Ising model on the stacked honeycomb lattice, with J₁, J₂, J₃, J₃′, J₄ and J₅

The infinite stacked honeycomb lattice consists of the integer points (x, y, z) with x − y not divisible by 3, with metric R² = x² + xy + y² + 2z². Each site has a spin σ = ±1, and H = Σ J σᵢσⱼ, counting each pair once, with couplings labelled by symmetry class.

class | R² | example | pairs per site
1 | 1 | (1,0,0) to (0,1,0) | 3/2
2 | 2 | (1,0,0) to (1,0,1) | 1
3 | 3 | (0,1,0) to (1,0,1), Δz = ±1 | 3
3′ | 3 | (2,0,0) to (0,1,0), Δz = 0 | 3
4 | 4 | (−1,0,0) to (1,0,0) | 3/2
5 | 5 | (0,1,0) to (2,0,1) | 6

Bound the ground-state energy per site, E₀, for (J₁, J₂, J₃, J₃′, J₄, J₅) = (−3, 1, 1, 1, 1, 1), (3, 1, 1, 3, 1, 1), (3, 1, −3, 3, 2, −3) and (−20, 13, 15, 22, −14, −21).

With spatial averages C = ⟨σᵢσⱼ⟩, the energy per site is E = (3/2)J₁C₁ + J₂C₂ + 3J₃C₃ + 3J₃′C₃′ + (3/2)J₄C₄ + 6J₅C₅. An inequality that holds in every state of a small cluster can be averaged over all the cluster's symmetry images. That makes it a linear constraint on these moments in any configuration, periodic or not. Below, a, b, c, … are the values on a cluster's sites, in order, and brackets give the classes of their pairs. Each step adds a constraint that the last optimum violates, and minimizes E again. The steps were picked from a wider search, with the final certificate known.

For (−3, 1, 1, 1, 1, 1), E = −(9/2)C₁ + C₂ + 3C₃ + 3C₃′ + (3/2)C₄ + 6C₅. Term by term, E ≥ −19 at the moments (C₁, C₂, C₃, C₃′, C₄, C₅) = (1, −1, −1, −1, −1, −1).
On the triangle a (0,1,0), b (1,2,0), c (2,0,1) [ab in class 3′; ac, bc in 5], ⟨(a+b+c)²⟩ = 3 + 2C₃′ + 4C₅ ≥ 1, as the sum is odd, so L₁ = 1 + C₃′ + 2C₅ ≥ 0. It was −2 at the last optimum; now linear programming gives E ≥ −13 at (1, −1, −1, −1, −1, 0).
On the right triangle a (2,0,0), b (0,1,0), c (0,1,1) [bc in 2; ab in 3′; ac in 5], (a+b+c)² ≥ 1 gives L₂ = 1 + C₂ + C₃′ + C₅ ≥ 0. It was −1, but (1, −1, −1, 1, −1, −1) still reaches −13.
On (−1,0,0), (1,0,0), (0,1,0) [bc in 1; ac in 3′; ab in 4], (a+b−c)² ≥ 1 gives L₃ = 1 − C₁ − C₃′ + C₄ ≥ 0. It was −2; now E ≥ −12 at (1, 0, −1, −1, −1, 0).
On (1,0,0), (0,1,0), (1,0,1) [ab in 1; ac in 2; bc in 3], (b+c−a)² ≥ 1 gives L₄ = 1 − C₁ − C₂ + C₃ ≥ 0. It was −1; now E ≥ −10 at (1, −1, −1, 1, 1, −1).
The certificate is E + 10 = (3/2)L₁ + 3L₂ + (3/2)L₃ + 2L₄ + (1 − C₁) + (1 + C₃), in which no term is negative. From above, a search of periodic cells suggests σ = −1 only where z ≡ 0 mod 2 (4-site cell). Per cell 0 of 6, 4 of 4, 12 of 12, 0 of 12, 0 of 6 and 24 of 24 pairs are antiparallel, which matches the optimum, so E₀ = −10.
Relative to the ordering energy (a uniformly random configuration’s energy minus this one’s), 10, the gap went 90%, 30%, 30%, 20%, 0, and dropping one constraint reopens it to 10% (L₁), 30% (L₂), 30% (L₃) or 20% (L₄). For general couplings the multipliers are (12J₅ − 6J₃′ − 3J₄)/2 on L₁, 6J₃′ + 3J₄ − 6J₅ on L₂, 3J₄/2 on L₃, 6J₃′ + 3J₄ − J₂ − 6J₅ on L₄, (2J₂ + 12J₅ − 3J₁ − 12J₃′ − 9J₄)/2 on (1 − C₁) and J₂ + 3J₃ − 6J₃′ − 3J₄ + 6J₅ on (1 + C₃). Varying J₄ alone, the proof holds for 1/3 ≤ J₄ ≤ 11/9.

For (3, 1, 1, 3, 1, 1), E = (9/2)C₁ + C₂ + 3C₃ + 9C₃′ + (3/2)C₄ + 6C₅. With L₁ to L₄, E ≥ −18 at (−1, 0, −1, −1, −1, 0).
On (1,0,0), (2,0,0), (0,1,0) [ab, ac in 1; bc in 3′], (a+b+c)² ≥ 1 gives L₅ = 1 + 2C₁ + C₃′ ≥ 0. It was −2; now E ≥ −27/2 at (0, 0, −1, −1, −1, 0).
On (2,0,0), (0,1,0), (1,0,1) [ac, bc in 3; ab in 3′], (a+b+c)² ≥ 1 gives L₆ = 1 + 2C₃ + C₃′ ≥ 0. It was −2; now E ≥ −21/2 at (0, 0, 0, −1, −1, 0).
On (2,0,0), (0,1,0), (1,2,0) [all pairs in class 3′], (a+b+c)² ≥ 1 gives L₇ = 1 + 3C₃′ ≥ 0. It was −2; now E ≥ −28/3 at (−1/3, −1/3, −1/3, −1/3, −1, −1/3).
On (−1,0,0), (1,0,0), (0,1,1) [bc in 3; ab in 4; ac in 5], (a+b+c)² ≥ 1 gives L₈ = 1 + C₃ + C₄ + C₅ ≥ 0. It was −2/3; now E ≥ −25/3 at (−1/3, −1/3, −1/3, −1/3, −1/3, −1/3).
On a (1,−1,0), b (1,0,0), c (2,0,0), d (0,1,0), e (0,1,1) [ab, bc, bd in 1; de in 2; be in 3; ac, ad, cd in 3′; ae, ce in 5], ⟨(a+b+c+d+e)²⟩ = 5 + 6C₁ + 2C₂ + 2C₃ + 6C₃′ + 4C₅ ≥ 1, so L₉ = 2 + 3C₁ + C₂ + C₃ + 3C₃′ + 2C₅ ≥ 0. It was −4/3; now E ≥ −7 at (−1/3, 1, −1/3, −1/3, −1/3, −1/3).
On a (1,0,0), b (0,1,0), c (2,1,0), d (2,0,1), e (0,2,1) [ab in 1; ad, be, cd in 3; ac in 3′; bc, de in 4; ae, bd, ce in 5], ⟨(a+b+c+d+e)²⟩ = 5 + 2C₁ + 6C₃ + 2C₃′ + 4C₄ + 6C₅ ≥ 1, so L₁₀ = 2 + C₁ + 3C₃ + C₃′ + 2C₄ + 3C₅ ≥ 0. It was −4/3; now E ≥ −56/9 at (−1/3, 1/9, 5/9, −1/3, −1, −1/3).
On a (1,0,0), b (2,0,0), c (0,1,0), d (2,1,0), e (0,2,0) [ab, ac, bd, ce in 1; ad, ae, bc, de in 3′; be, cd in 4], ⟨(a+b+c+d+e)²⟩ = 5 + 8C₁ + 8C₃′ + 4C₄ ≥ 1, so L₁₁ = 1 + 2C₁ + 2C₃′ + C₄ ≥ 0. It was −4/3; now E ≥ −6 at (−1/3, 1, −1/3, −1/3, 1/3, −1/3).
The certificate is E + 6 = (15/16)L₁ + (19/16)L₇ + (9/8)L₉ + (5/8)L₁₀ + (1/4)L₁₁ + (1/8)(1 − C₂). Take σ = −1 only where 4x − y ≡ 1, 2, 4, 11 mod 12 (8-site cell). Per cell 8 of 12, 0 of 8, 16 of 24, 16 of 24, 4 of 12 and 32 of 48 pairs are antiparallel, which matches the optimum, so E₀ = −6.
Relative to the ordering energy, 6, the gap went 200%, 125%, 75%, 56%, 39%, 17%, 3.7%, 0, and dropping one constraint reopens it to 21% (L₁), 17% (L₇), 22% (L₉), 8.3% (L₁₀) or 3.7% (L₁₁). The simpler choice of σ = −1 only where x + y ≡ 0 mod 2 (4-site cell) has moments (−1/3, 1, −1/3, −1/3, 1, −1/3), so the certificate's nonzero terms are L₁₀ = 4/3 and L₁₁ = 2/3, and it lies (5/8)·(4/3) + (1/4)·(2/3) = 1 above the lower bound.

For (3, 1, −3, 3, 2, −3), E = (9/2)C₁ + C₂ − 9C₃ + 9C₃′ + 3C₄ − 18C₅. With L₁ to L₁₁, E ≥ −65/2 at (1/3, −1, 1, −1/3, −1, 1).
On the sites of L₁, (a+b−c)² ≥ 1 gives L₁₂ = 1 + C₃′ − 2C₅ ≥ 0. It was −4/3; now E ≥ −53/2 at (−1, −1, 1, 1, −1, 1).
On (1,0,0), (0,1,0), (2,0,1) [ab in 1; ac in 3; bc in 5], (a+b−c)² ≥ 1 gives L₁₃ = 1 + C₁ − C₃ − C₅ ≥ 0. It was −2; now E ≥ −41/2 at (1/3, −1, 1, −1/3, −1, 1/3).
On the sites of L₆, (a+b−c)² ≥ 1 gives L₁₄ = 1 − 2C₃ + C₃′ ≥ 0. It was −4/3; now E ≥ −35/2 at (0, −1, 1/2, 0, −1, 1/2).
On the sites of L₈, (a+b−c)² ≥ 1 gives L₁₅ = 1 − C₃ + C₄ − C₅ ≥ 0. It was −1; now E ≥ −151/10 at (−1/5, −1, 2/5, −1/5, −1/5, 2/5).
On the sites of L₁₀, ⟨(a+b+c−d−e)²⟩ = 5 + 2C₁ − 6C₃ + 2C₃′ + 4C₄ − 6C₅ ≥ 1, so L₁₆ = 2 + C₁ − 3C₃ + C₃′ + 2C₄ − 3C₅ ≥ 0. It was −6/5; now E ≥ −27/2 at (−1/3, −1, 1/3, −1/3, 1/3, 1/3).
The certificate is E + 27/2 = (1/3)L₁₁ + (23/4)L₁₂ + (5/2)L₁₃ + (5/4)L₁₄ + (4/3)L₁₆ + (1 + C₂). Take σ = −1 only where 5x + y + 6z ≡ 1, 2, 4, 11 mod 12 (8-site cell). Per cell 8 of 12, 8 of 8, 8 of 24, 16 of 24, 4 of 12 and 16 of 48 pairs are antiparallel, which matches the optimum, so E₀ = −27/2.
Relative to the ordering energy, 27/2, the gap went 141%, 96%, 52%, 30%, 12%, 0, and dropping one constraint reopens it to 52% (L₁₂), 12% (L₁₃), 7.4% (L₁₄) or 12% (L₁₆). Dropping just L₁₁ costs nothing. As C₃ = 1/3 + (1/9)L₁₁ + (1/6)L₁₂ − (1/6)L₁₃ − (1/3)L₁₄ − (1/18)L₁₆, any configuration within ε of E₀ has 1/3 − (4/15)ε ≤ C₃ ≤ 1/3 + (1/3)ε.

For (−20, 13, 15, 22, −14, −21), E = −30C₁ + 13C₂ + 45C₃ + 66C₃′ − 21C₄ − 126C₅. With L₁ to L₁₆, E ≥ −169 at (1, −1, −1, 1, 1, 1).
On the sites of L₁₃, (a−b+c)² ≥ 1 gives L₁₇ = 1 − C₁ + C₃ − C₅ ≥ 0. It was −2; now E ≥ −123 at (1/3, −1, −1/3, −1/3, 1, 1/3).
On the sites of L₈, (b+c−a)² ≥ 1 gives L₁₈ = 1 + C₃ − C₄ − C₅ ≥ 0. It was −2/3; now E ≥ −113 at (1, −1, 1/3, −1/3, 1, 1/3).
On the sites of L₄, (a−b+c)² ≥ 1 gives L₁₉ = 1 − C₁ + C₂ − C₃ ≥ 0. It was −4/3; now E ≥ −109 at (1/3, −1, −1/3, −1/3, 1/3, 1/3).
On the sites of L₁₀, ⟨(a−b+c+d−e)²⟩ = 5 − 2C₁ + 6C₃ + 2C₃′ − 4C₄ − 6C₅ ≥ 1, so L₂₀ = 2 − C₁ + 3C₃ + C₃′ − 2C₄ − 3C₅ ≥ 0. It was −4/3; now E ≥ −95 at (1/3, −1, −1/3, −1/3, −1/3, 1/3).
The certificate is E + 95 = (11/2)L₇ + 39L₁₂ + (33/2)L₁₇ + 3L₁₉ + (21/2)L₂₀ + 10(1 + C₂). Take σ = −1 only where x + y + 2z ≡ 0, 1 mod 4 (8-site cell). Per cell 4 of 12, 8 of 8, 16 of 24, 16 of 24, 8 of 12 and 16 of 48 pairs are antiparallel, which matches the optimum, so E₀ = −95.
Relative to the ordering energy, 95, the gap went 78%, 29%, 19%, 15%, 0, and dropping one constraint reopens it to 1.1% (L₇), 18% (L₁₂), 3.0% (L₁₇), 4.2% (L₁₉) or 15% (L₂₀). For general couplings the multipliers are (2J₃ + 8J₃′ + J₄ + 8J₅ − J₁)/8 on L₇, (3J₁ − 6J₃ + 3J₄ − 24J₅)/8 on L₁₂, (6J₃ + 6J₄ − 3J₁)/4 on L₁₇, (−3J₁ − 6J₃ − 3J₄)/4 on L₁₉, −3J₄/4 on L₂₀ and (3J₁ + 4J₂ + 6J₃ + 3J₄)/4 on (1 + C₂). Varying J₃′ alone, the proof holds for J₃′ ≥ 33/2.

The searches whose results were kept took 0.8 s.